Ten spin-½ bosons on Haldane's sphere at 2l = 7 with Gaussian repulsion, total spin 0

N = 10 spin-½ bosons share the 8 orbitals of one Landau level on a sphere, a finite shell with l = 7/2. That is one flux quantum below the value 2l = N − 2 of the Moore–Read ν = 1 state. With n_m the number of pairs of angular momentum 2l − m (spin triplets for even m, singlets otherwise), and Haldane's pseudopotentials V_m as coefficients,
H = 0.865 n₀ + 0.759 n₁ + 0.677 n₂ + 0.614 n₃ + 0.567 n₄ + 0.534 n₅ + 0.513 n₆ + 0.502 n₇.
These are the rounded values for exp(−r²/18) in the n = 0 Landau level, with r the chord in magnetic lengths ℓ and radius √(7/2). There is no neutralizing background. Bound the lowest energy E with total spin S = 0.

Bounds are rounded outwards (lower ones down, upper ones up), and the certificate's constant down. Gaps come from the printed numbers, and the shares of the excess are rounded to sum to 100%.

The 8 numbers n_m ≥ 0 sum to 45, of which S(S + 1)/2 + 3N(N − 2)/8 = 30 are triplets. Spread evenly over the pair states they give 31.554, the mean energy of all 60,984 states with S = S_z = 0. The best S = 0 vector in 28,160 occupation states (12 s) gives E ≤ 30.181. Gaps to the upper bound are given as shares of the 1.373 gained below that mean.

Minimizing ⟨H⟩ over mean n_m, under conditions that every state obeys, bounds E from below. The rank-k density multipole has the square G_k = 10 + 2 Σ R_k(m) n_m ≥ 0, where the 6j symbol in R_k(m) = 8(−1)^m{7/2 7/2 7−m; 7/2 7/2 k} makes it a polynomial in x = (7 − m)(8 − m)/31.5 − 1: R₁ = x, R₂ = (63 x² + 2 x − 21)/40. The spin density gives G′_k = 30 + 2 (Σ_triplet − 3 Σ_singlet) R_k n_m ≥ 0.
With G₁ alone, the minimum 29.915 has n₁ = 30/11, n₂ = 30 and n₃ = 135/11, where R₁ ≈ 0.333, −0.048, −0.365 and G₁ = 0.
With G₁ and G₂ alone, the minimum 30.156 has n₀ ≈ 3.93, n₁ = 135/22, n₂ ≈ 26.07 and n₇ = 195/22, where R₂ ≈ 0.467, −0.333, −0.524, 1.000 and G₁ = G₂ = 0.
With G₁, …, G₃ alone, the minimum 30.158 has n₀ ≈ 3.93, n₁ = 85/8, n₂ ≈ 15.59, n₄ ≈ 10.47 and n₇ = 4.375, where R₃ ≈ 0.212, −0.515, −0.013, 0.403, −1.000 and G₁ = G₂ = G₃ = 0.
Each row gives the bound, and the multipole that its minimum violates most (relative to its constant term), both from unrounded n_m.
conditions | E ≥ | gap | worst multipole | time
G_k, k ≤ 1 | 29.915 | 19% | G₂ = −31 | <1 ms
G_k, k ≤ 2 | 30.156 | 1.8% | G₃ = −13 | <1 ms
G_k, k ≤ 3 | 30.158 | 1.7% | all ≥ 0 | <1 ms
all G_k, G′_k | 30.158 | 1.7% | all ≥ 0 | 2 ms
Onsager's choice, subtracting the potential's own multipole expansion, gives 30.131 (gap 3.6%).

A rounded certificate for the full linear program subtracts
0.1043 G₁ + 0.00796 G₂ + 0.00011 G₃ + 0.00038 (triplets − 30)
from H, leaving the constant −1.11230 and pair energies ≥ 0.69488. So E ≥ 45·0.69488 − 1.11230 ≥ 30.157. The best trial state's excess of 0.024 over that sits, by unrounded values, in G₂ (71%), n₃ (11%), n₅ (8%), G₃ (5%) and n₆ (4%), with the other 1% in smaller terms. The unrounded certificate, which isn't printed, proves the stronger 30.158.

In all, 30.158 ≤ E ≤ 30.181, with the lower bound from the unrounded certificate.

The mean n_m at each optimum, and the structure factor from all the unrounded n_m (uncertified):
m | x | spread evenly | linear program | best trial
0 | 0.78 | 12.50 | 3.93 | 6.47
1 | 0.33 | 6.96 | 10.63 | 5.89
2 | −0.05 | 9.17 | 15.59 | 15.10
3 | −0.37 | 4.82 | 0 | 5.03
4 | −0.62 | 5.83 | 10.47 | 6.03
5 | −0.81 | 2.68 | 0 | 3.32
6 | −0.94 | 2.50 | 0 | 2.41
7 | −1.00 | 0.54 | 4.38 | 0.76
G_k/10 for k = 1, …, 7, linear program: 0, 0, 0, 1.70, 0.98, 3.29, 0.62.
Best trial: 0.00, 0.20, 1.07, 1.74, 1.68, 1.40, 1.14.

The same conditions, spin by spin:
S | E ≥ | E ≤
0 | 30.158 | 30.181
1 | 30.158 | 30.191
2 | 30.159 | 30.181
3 | 30.161 | 30.193
4 | 30.163 | 30.199
5 | 30.166 | 30.210
No spin is excluded for the ground state. A Zeeman term −B S_z forces S = 5 when B > 0.047.